12 repelling beads joined by 11 springs into a tree

Classical beads a to l move in three dimensions. Each of the springs ab, bc, cd, cl, de, dk, ef, eg, eh, ei, ej has the energy r²/2, and each of the 66 pairs of beads adds 1/r, r being their distance. Springs can cross. Enclose the lowest energy E₀.

Bounds are rounded outwards (lower ones down, upper ones up), the best c down, and energies in other dimensions up. Unless stated otherwise, gaps come from the printed bounds.

For any w > 0, 1/r ≥ m(w) − wr²/2 with m = (3/2)w^(1/3), and equality at w = 1/r³. Giving each pair a weight w leaves Σ m(w) plus a quadratic form in the positions, with the matrix Ω = L − L(w), where L is the springs' graph Laplacian and L(w) that of the weights. So Ω ⪰ 0 proves E₀ ≥ Σ m(w).

Equal weights. The degrees are 1, 2, 3, 3, 6, 1, 1, 1, 1, 1, 1, 1, and det(λ − L) = λ(λ − 1)⁴(λ⁷ − 18λ⁶ + 120λ⁵ − 376λ⁴ + 578λ³ − 416λ² + 128λ − 12). Its lowest nonzero root, 0.1611, must cover the eigenvalue 12w of L(w), so w = 0.01342 (rounded down) and E₀ ≥ 23.52.

Paths. There are 11, 22, 16, 12, 5 pairs at graph distances D = 1, 2, 3, 4, 5. Try w = c/D³. By Cauchy–Schwarz a pair's r² is at most D times the sum of r² along a shortest path, so it loads each spring there by c/D², shared equally among such paths. The loads, divided by c, are
de: 1 + 7/4 + 12/9 + 11/16 + 5/25 = 4.9708
cd: 1 + 4/4 + 10/9 + 12/16 + 5/25 = 4.0611
bc: 1 + 3/4 + 4/9 + 7/16 + 5/25 = 2.8319
ef eg eh ei ej: 1 + 5/4 + 2/9 + 2/16 + 1/25 = 2.6372
dk: 1 + 2/4 + 7/9 + 1/16 = 2.3403
cl: 1 + 2/4 + 3/9 + 5/16 = 2.1458
ab: 1 + 1/4 + 2/9 + 2/16 + 5/25 = 1.7972
Loads up to 1 keep Ω ⪰ 0, so c ≈ 0.2012. The unrounded c gives m ≈ 0.87892, 0.43946, 0.29297, 0.21973, 0.17578 and E₀ ≥ 27.53. Testing Ω directly allows c = 0.309, for 31.77.

Free weights. E is convex in the Gram matrix of the beads, so its minimum in 11 dimensions is easy to find, and its unrounded distances give the best w, here rounded down.
pairs | D | r | w | m | r in 3D
ab | 1 | 1.184 | 0.601 | 1.2659 | 1.18
bc | 1 | 1.476 | 0.31 | 1.0152 | 1.48
cd | 1 | 1.801 | 0.171 | 0.8326 | 1.81
cl | 1 | 1.230 | 0.536 | 1.2185 | 1.23
de | 1 | 2.075 | 0.111 | 0.7209 | 2.11
dk | 1 | 1.230 | 0.538 | 1.2200 | 1.22
ef eg eh ei ej | 1 | 1.407 | 0.359 | 1.0661 | 1.39–1.48
ac | 2 | 2.660 | 0.0531 | 0.5638 | 2.66
bd | 2 | 3.137 | 0.0324 | 0.4782 | 3.15
bl | 2 | 1.954 | 0.133 | 0.7657 | 1.95
ce | 2 | 3.780 | 0.0185 | 0.3967 | 3.83
ck | 2 | 2.244 | 0.0885 | 0.6685 | 2.20
df dg dh di dj | 2 | 2.880 | 0.0418 | 0.5206 | 2.69–3.58
dl | 2 | 2.664 | 0.0529 | 0.5631 | 2.68
ek | 2 | 2.782 | 0.0464 | 0.5390 | 2.83
fg fh fi fj gh gi gj hi hj ij | 2 | 2.089 | 0.109 | 0.7165 | 1.85–2.75
ad | 3 | 4.291 | 0.0126 | 0.3490 | 4.30
al | 3 | 2.938 | 0.0394 | 0.5104 | 2.93
be | 3 | 5.099 | 0.00754 | 0.2941 | 5.15
bk | 3 | 3.336 | 0.0269 | 0.4494 | 3.30
cf cg ch ci cj | 3 | 4.455 | 0.0113 | 0.3366 | 4.08–5.28
el | 3 | 4.472 | 0.0111 | 0.3346 | 4.53
fk gk hk ik jk | 3 | 3.487 | 0.0235 | 0.4296 | 3.01–4.23
kl | 3 | 3.117 | 0.033 | 0.4811 | 3.08
ae | 4 | 6.230 | 0.00413 | 0.2407 | 6.28
ak | 4 | 4.396 | 0.0117 | 0.3405 | 4.36
bf bg bh bi bj | 4 | 5.723 | 0.00533 | 0.2620 | 5.20–6.59
fl gl hl il jl | 4 | 5.098 | 0.00754 | 0.2941 | 4.45–5.92
af ag ah ai aj | 5 | 6.823 | 0.00314 | 0.2197 | 6.24–7.70
Ω has the diagonal 0.262, 0.863, 1.766, 1.873, 4.006, 0.112, 0.112, 0.112, 0.112, 0.112, 0.138, 0.157, and exact elimination finds only the positive pivots 0.262, 0.256, 0.304, 0.211, 1.16, 0.003, 0.003, 0.002, 0.002, 0.0009, 0.0004. So E₀ ≥ 36.05. Weights of 14 digits (0.02 s) give 36.08, and with the best of 150 descents in 3D,
36.08 ≤ E₀ ≤ 36.38.

Relative to the upper bound, the gap is 35% with equal weights, 24% with paths, 13% with the best c and 0.82% with free weights. The relaxed optimum spans 7 dimensions (numerically), with Σx² = 69.1, 3.15, 2.62, 2.18, 2.18, 2.18, 2.18 along its principal axes. The trial has Σx² = 71.8, 6.80, 6.27. Of the gap, from unrounded values, 0.1% is the quadratic form Ω, and the tangents lose 99.9%, led by the rows of fg (59.6%), fk (12.3%) and df (11.8%). The best energies found in 1D (49.12) and in 2D (37.19) obey the same bound.